The one-dimensional soft-Coulomb model of H₄⁺

Three electrons on a continuous line repel by w(r) = 1/√(r² + 0.5625), in atomic units. Fixed nuclei of charges 1, 1, 1 and 1 at x = −3.75, −1.25, 1.25 and 3.75 attract each with v(x) = −1/√((x + 3.75)² + 0.5625) − 1/√((x + 1.25)² + 0.5625) − 1/√((x − 1.25)² + 0.5625) − 1/√((x − 3.75)² + 0.5625). E is the lowest doublet, and E′ the second doublet. Nuclear repulsion is not included.

Bounds, including those on v, orbital energies and Onsager's cost, are rounded outwards (lower ones down, upper ones up). Gaps and the percentage recovered come from the printed numbers.

Cutting the line at ±11 with Neumann conditions can only lower E, and v ≥ −0.389 outside. With one, two or three electrons out there, their repulsion dropped and the rest bounded as below, the energy is at least −3.527 − 0.389 = −3.916, −2.000 − 2 × 0.389 = −2.778 or −3 × 0.389 = −1.167. So a lower bound for |x| < 11 holds on the whole line, up to −3.916.

At the nuclei, v(1.25) = −1/√25.5625 − 1/√6.8125 − 4/3 − 1/√6.8125 = −2.297 and v(3.75) = −1/√56.8125 − 1/√25.5625 − 1/√6.8125 − 4/3 = −2.047. Inside the cuts, orbitals 1 to 5 have energies of at least −2.000, −1.802, −1.565, −1.368, −0.954. Dropping w gives E ≥ −2 × 2.000 − 1.802 = −5.802.

Onsager: w is positive definite, so the three electrons with countercharges 0.6, 0.7, 0.7 and 0.6 at −3.75, −1.25, 1.25 and 3.75 have energy ≥ 0, self-terms included. In place of their repulsion, v becomes −0.4/√((x + 3.75)² + 0.5625) − 0.3/√((x + 1.25)² + 0.5625) − 0.3/√((x − 1.25)² + 0.5625) − 0.4/√((x − 3.75)² + 0.5625), at a cost of ½(3 + 0.6² + 0.7² + 0.7² + 0.6²)w(0) + 1.33w(2.5) + 0.84w(5) + 0.36w(7.5) ≤ 3.857. The new levels inside the cuts give E ≥ −2 × 0.646 − 0.548 − 3.857 = −5.697, recovering 9% of w's effect (about 1.23).

A preliminary trial state gives E ≤ −4.57. Bazley's inequality w ≥ P[P(w + c)⁻¹P]⁻¹P − c holds for any projection P and shift c > 0. If P keeps the orbital products with energy under the cutoff −4.57 + 3c, all others stay at or above −4.57, and a finite matrix gives the bound. Projected singly, the pairs in the orbitals (1,1,2), even or odd under exchange, would trade means for harmonic means:
pair | number | ⟨w⟩ | 1/⟨1/(w + 0.1)⟩ − 0.1
(1,1) even | 1 | 0.674 | 0.522
(1,2) odd | 1.5 | 0.530 − 0.194 ≈ 0.336 | 0.292
(1,2) even | 0.5 | 0.530 + 0.194 ≈ 0.724 | 0.568
First order is about −5.802 + 0.674 + 1.5 × 0.336 + 0.5 × 0.724 ≈ −4.262. The cutoff −4.27 keeps 41 doublets and gives −4.580. The best trial state's main configurations in the first eight orbitals have these uncertified weights.
orbitals | energy | in that matrix's lowest state | in the best trial state
(1,1,2) | −2 × 2.000 − 1.802 = −5.802 | 0.5496 | 0.5322
(1,2,3) | −2.000 − 1.802 − 1.565 = −5.367 | 0.2440 | 0.2478
(1,1,4) | −2 × 2.000 − 1.368 = −5.368 | 0.1190 | 0.1208
(1,3,4) | −2.000 − 1.565 − 1.368 = −4.933 | 0.0455 | 0.0486
(2,3,3) | −1.802 − 2 × 1.565 = −4.932 | 0.0150 | 0.0163
(1,2,5) | −2.000 − 1.802 − 0.954 = −4.756 | 0.0071 | 0.0082
(2,2,4) | −2 × 1.802 − 1.368 = −4.972 | 0.0073 | 0.0077
all others | – | 0.0125 | 0.0184

Rayleigh–Ritz with walls at ±11 gives upper bounds, and gaps are relative to w's effect, 1.23.
c | cutoff | Neumann states | lower | upper | gap | time
0.1 | −4.27 | 41 | −4.5795 | −4.5707 | 0.72% | 30 ms
0.3 | −3.67 | 99 | −4.5764 | −4.5724 | 0.33% | 40 ms
0.7 | −2.47 | 325 | −4.5746 | −4.5732 | 0.11% | 80 ms
1.5 | −0.07 | 1290 | −4.57379 | −4.57351 | 0.023% | 0.81 s
With fewer states, Neumann cuts at ±5 give −4.709 inside but only −4.791 outside, and walls there give −4.440. Neumann cuts at ±7 give −4.577 inside and −4.213 outside, and walls there give −4.571. Altogether −4.57379 ≤ E ≤ −4.57351.

The same method encloses the other state.
state | bound without w (inside the cuts) | main orbitals and weight | lower | upper | minus E
second doublet | −5.604 | (1,2,2), 42% | −4.51399 | −4.51371 | [0.05952, 0.06008]

Moving the four nuclei gives:
spacings | nuclear repulsion | that plus E | E′ − E
1.5, 1.5, 1.5 | 3w(1.5) + 2w(3) + w(4.5) = 2.6548 | [−3.0425, −3.0399] | [0.2295, 0.2350]
2, 2, 2 | 3w(2) + 2w(4) + w(6) = 2.0613 | [−2.9929, −2.9915] | [0.1183, 0.1213]
2.5, 2.5, 2.5 | 3w(2.5) + 2w(5) + w(7.5) = 1.677638 | [−2.89616, −2.89587] | [0.05952, 0.06008]
3, 3, 3 | 3w(3) + 2w(6) + w(9) = 1.4116 | [−2.80277, −2.80212] | [0.02761, 0.02894]
4, 4, 4 | 3w(4) + 2w(8) + w(12) = 1.0692 | [−2.66908, −2.66885] | [0.00498, 0.00552]
The total rises at each step outwards.